Lower bounds from smaller clusters, for an exciton on a neutral donor with hole mass 1 and electron masses 3 and 1 in a plane

Four point charges move in a continuous plane, with H = Σ pᵢ²/2mᵢ + Σᵢ<ⱼ qᵢqⱼ/rᵢⱼ and ħ = 1. Particles 1 to 4 have charges +1, −1, +1, −1 and masses ∞, 3, 1, 1. E is the bottom of the spectrum. Labels such as 12 name groups of particles. Bound E by splitting H.

Bounds are rounded outwards (lower ones down, upper ones up). Gaps, and percentages of them, come from the printed numbers.

If H is split into pieces, E is at least the sum of their ground energies. An attraction −g/r with kinetic energy νk²/2, where the momentum k is conjugate to the separation, has the ground energy −2g²/ν. An isolated pair has ν = 1/mᵢ + 1/mⱼ:
attracting pairs | g | ν | energy alone
12 | 1 | 1/3 | −6
14 | 1 | 1 | −2
23 | 1 | 4/3 | −1.5
34 | 1 | 2 | −1

Drop the repulsions (13, 24) and divide each particle's kinetic energy equally among its attractions. Rounded down, the pairs get ν₁₂ = 1/6; ν₁₄ = 0.5; ν₂₃ = 2/3; ν₃₄ = 1, so E ≥ −2[1/(1/6) + 1/0.5 + 1/(2/3) + 1/1] = −21.000. Better, particle 2 gives all to 12; 3 gives 0.67 to 23 and 0.33 to 34; 4 gives 0.67 to 14 and 0.33 to 34. Then ν₁₂ = 1/3; ν₁₄ = ν₂₃ = 0.67; ν₃₄ = 0.66, and E ≥ −2[1/(1/3) + 2 × 1/0.67 + 1/0.66] ≥ −15.001.

Any combination Σcₙpₙ with cⱼ − cᵢ = 1 (and c₁ = 0) is conjugate to the separation of i and j. A semidefinite program picks
k₁₂ = p₂ + 0.227p₃ + 0.048p₄, ν₁₂ = 0.322
k₁₄ = 0.009p₂ + 0.184p₃ + p₄, ν₁₄ = 0.763
k₂₃ = −0.112p₂ + 0.888p₃ + 0.143p₄, ν₂₃ = 0.844
k₃₄ = −0.018p₂ − 0.536p₃ + 0.464p₄, ν₃₄ = 1.012
To three decimals, Σνk² is 0.333p₂² + 0.999p₃² + 0.999p₄² + 0.001p₂·p₄ − 0.001p₃·p₄, and twice the kinetic energy is 0.333p₂² + p₃² + p₄². Unrounded, the latter minus the former is positive semidefinite. So E ≥ −2[1/0.322 + 1/0.763 + 1/0.844 + 1/1.012] ≥ −13.179.

A triple can also keep part of a repulsion. Each takes a positive part of the kinetic form, which fixes its three ν (rounded here, with their shares of the isolated values; the rest of each is spent in triples that lack that pair). Its energy is at least inf (hφ)/φ for its Hamiltonian h and any φ > 0 (Barta). Here log φ is a polynomial of 255 terms in compactified distances, and Bernstein expansions verify the infimum. With optimized shares:
124: potential −0.51/r₁₂ − 0.91/r₁₄ + 0.9/r₂₄, with ν₁₂ = 0.1679 (50%), ν₁₄ = 0.5304 (53%), ν₂₄ = 0.5630 (42%). Its pair 14 alone would have −3.123, and the triple is above −3.1733.
123: potential −0.49/r₁₂ − 0.9/r₂₃ + 0.9/r₁₃, with ν₁₂ = 0.1653 (50%), ν₂₃ = 0.6190 (46%), ν₁₃ = 0.2750 (28%). Its pair 12 alone would have −2.905, and the triple is above −2.9754.
234: potential −0.1/r₂₃ − 0.51/r₃₄ + 0.1/r₂₄, with ν₂₃ = 0.3426 (26%), ν₃₄ = 0.9277 (46%), ν₂₄ = 0.1529 (11%). Its pair 34 alone would have −0.5607, and the triple is above −0.5829.
134: potential −0.09/r₁₄ − 0.49/r₃₄ + 0.1/r₁₃, with ν₁₄ = 0.2526 (25%), ν₃₄ = 0.8805 (44%), ν₁₃ = 0.2028 (20%). Its pair 34 alone would have −0.5454, and the triple is above −0.5571.
So E ≥ −3.1733 − 2.9754 − 0.5829 − 0.5571 ≥ −7.289.

From above, 200 correlated Gaussians give E ≤ −7.002, in ball arithmetic. Relative to that energy:
pieces | E ≥ | gap | seconds
pairs, equal shares | −21.000 | 200% | –
pairs, tuned shares | −15.001 | 114% | –
pairs, mixed momenta | −13.179 | 88% | 0.03
triples | −7.289 | 4.1% | 170
Thus −7.289 ≤ E ≤ −7.002, from the row for triples. Triples close 95% of the gap that pairs leave.

The rest is uncertified. The triples' own trial energies add up to −7.194, so up to about 33% of their gap comes from bounding them, and the rest from the splitting. With the repulsions dropped, the best triples would give about −12.8. In the Gaussian state the repulsion is 0.408 (13) and 0.418 (24), or 13% of the pairs' gap of 6.177. Each triple's mean in that state exceeds its bound. The last column is the loss, relative to |E|, of the best splitting without that triple and its copies.
triple | mean | excess, over all copies | loss without it
124 | −3.0454 | 0.1279 | 20%
123 | −2.8719 | 0.1035 | 19%
234 | −0.5518 | 0.0311 | 0.66%
134 | −0.5337 | 0.0234 | under 0.5%

The relaxations' optimal ⟨1/r⟩, beside the Gaussian state's:
pairs | coupling | pairs' optimum | triples' optimum | Gaussians
12 | −1 | 12.4 | 11 | 12.0
13 | +1 | dropped | 1.3 | 0.408
14 | −1 | 5.24 | 1.8 | 0.441
23 | −1 | 4.74 | 1.6 | 0.421
24 | +1 | dropped | 1.2 | 0.418
34 | −1 | 3.95 | 2.2 | 2.00